A quadrilateral in the magnetic field B = 2.5

The vertices are (0, 0), (1, 0), (5, 1) and (4, 4). Bound the lowest eigenvalue λ₁ of the continuum (−i∇ − A)², with curl A = B and hard walls.

Bounds, including that on |A|, are rounded outwards (lower ones down, upper ones up). Percentages come from the printed bounds.

The flux is 2.5×8.5/2π = 3.38 quanta. Take A = B(0.2x − 0.6y + 0.4, 0.4x − 0.2y − 0.9).

corner | A/B | squared
(0, 0) | (0.4, −0.9) | 0.97
(1, 0) | (0.6, −0.5) | 0.61
(5, 1) | (0.8, 0.9) | 1.45
(4, 4) | (−1.2, −0.1) | 1.45

So |A| ≤ 1.21B, and by the triangle inequality no √λₙ moves faster than 1.21 per unit of B. If the bound so carried for level n exceeds Ritz value n − 1, Lehmann–Goerisch restores tight lower bounds below n. Each step thus spends at least one level. At B = 0, where Lehmann–Goerisch starts the chain from Liu's bound on a higher level, 3.0156 ≤ λ₁ ≤ 3.0157. Each row carries one bound to the next field, checks it against the Ritz value below it, and encloses λ₁ there.

at the old B | new B | carried bound | Ritz | λ₁
λ₂₈ ≥ 50.89 | 0.02 | (√50.89 − 0.0242)² ≥ 50.54 | λ₂₇ ≤ 49.97 | 3.015 to 3.016
λ₂₅ ≥ 47.16 | 0.04 | (√47.16 − 0.0242)² ≥ 46.82 | λ₂₄ ≤ 45.63 | 3.015 to 3.016
λ₂₄ ≥ 44.74 | 0.06 | (√44.74 − 0.0242)² ≥ 44.41 | λ₂₃ ≤ 43.42 | 3.016 to 3.017
λ₂₃ ≥ 42.87 | 0.1 | (√42.87 − 0.0484)² ≥ 42.23 | λ₂₂ ≤ 41.44 | 3.016 to 3.017
λ₂₂ ≥ 41.10 | 0.18 | (√41.10 − 0.0968)² ≥ 39.86 | λ₂₁ ≤ 39.35 | 3.019 to 3.020
λ₂₀ ≥ 38.77 | 0.24 | (√38.77 − 0.0726)² ≥ 37.87 | λ₁₉ ≤ 37.18 | 3.021 to 3.022
λ₁₉ ≥ 36.88 | 0.32 | (√36.88 − 0.0968)² ≥ 35.71 | λ₁₈ ≤ 35.12 | 3.026 to 3.027
λ₁₈ ≥ 34.90 | 0.36 | (√34.90 − 0.0484)² ≥ 34.33 | λ₁₇ ≤ 33.86 | 3.029 to 3.030
λ₁₇ ≥ 33.65 | 0.48 | (√33.65 − 0.1452)² ≥ 31.98 | λ₁₆ ≤ 31.60 | 3.039 to 3.040
λ₁₆ ≥ 31.40 | 0.6 | (√31.40 − 0.1452)² ≥ 29.79 | λ₁₅ ≤ 29.48 | 3.053 to 3.054
λ₁₅ ≥ 29.30 | 0.7 | (√29.30 − 0.121)² ≥ 28.00 | λ₁₄ ≤ 27.86 | 3.066 to 3.067
λ₁₄ ≥ 27.62 | 0.76 | (√27.62 − 0.0726)² ≥ 26.86 | λ₁₃ ≤ 26.71 | 3.075 to 3.076
λ₁₃ ≥ 26.63 | 0.9 | (√26.63 − 0.1694)² ≥ 24.91 | λ₁₂ ≤ 24.73 | 3.099 to 3.100
λ₁₂ ≥ 24.61 | 1.06 | (√24.61 − 0.1936)² ≥ 22.72 | λ₁₁ ≤ 22.49 | 3.132 to 3.133
λ₁₁ ≥ 22.43 | 1.1 | (√22.43 − 0.0484)² ≥ 21.97 | λ₁₀ ≤ 21.68 | 3.141 to 3.142
λ₁₀ ≥ 21.64 | 1.32 | (√21.64 − 0.2662)² ≥ 19.23 | λ₉ ≤ 19.08 | 3.196 to 3.197
λ₉ ≥ 19.03 | 1.52 | (√19.03 − 0.242)² ≥ 16.97 | λ₈ ≤ 16.80 | 3.254 to 3.255
λ₇ ≥ 16.33 | 1.8 | (√16.33 − 0.3388)² ≥ 13.70 | λ₆ ≤ 13.52 | 3.348 to 3.349
λ₆ ≥ 13.50 | 1.98 | (√13.50 − 0.2178)² ≥ 11.94 | λ₅ ≤ 11.77 | 3.417 to 3.418
λ₅ ≥ 11.76 | 2.18 | (√11.76 − 0.242)² ≥ 10.15 | λ₄ ≤ 10.03 | 3.500 to 3.501
λ₄ ≥ 10.02 | 2.48 | (√10.02 − 0.363)² ≥ 7.853 | λ₃ ≤ 7.718 | 3.638 to 3.639
λ₃ ≥ 7.716 | 2.5 | (√7.716 − 0.0242)² ≥ 7.582 | λ₂ ≤ 5.522 | 3.64787 to 3.64788

After 22 steps with 671 quintic functions (7.8 s), 3.64787 ≤ λ₁ ≤ 3.64788, a width of 0.0016% of the magnetic shift, which is about 3.64788 − 3.0156 = 0.63228. Also 5.521 ≤ λ₂ ≤ 5.522. The Landau bound λ₁ ≥ B reaches 69% of λ₁, and the diamagnetic bound, which is the field-free 3.0156, reaches 83%. Uncertified, the field-free state has the position covariance C ≈ [0.292, 0.085; 0.085, 0.226], so its shift B² det C/tr C ≈ 0.709 in the best linear gauge is 1.12 times the true one.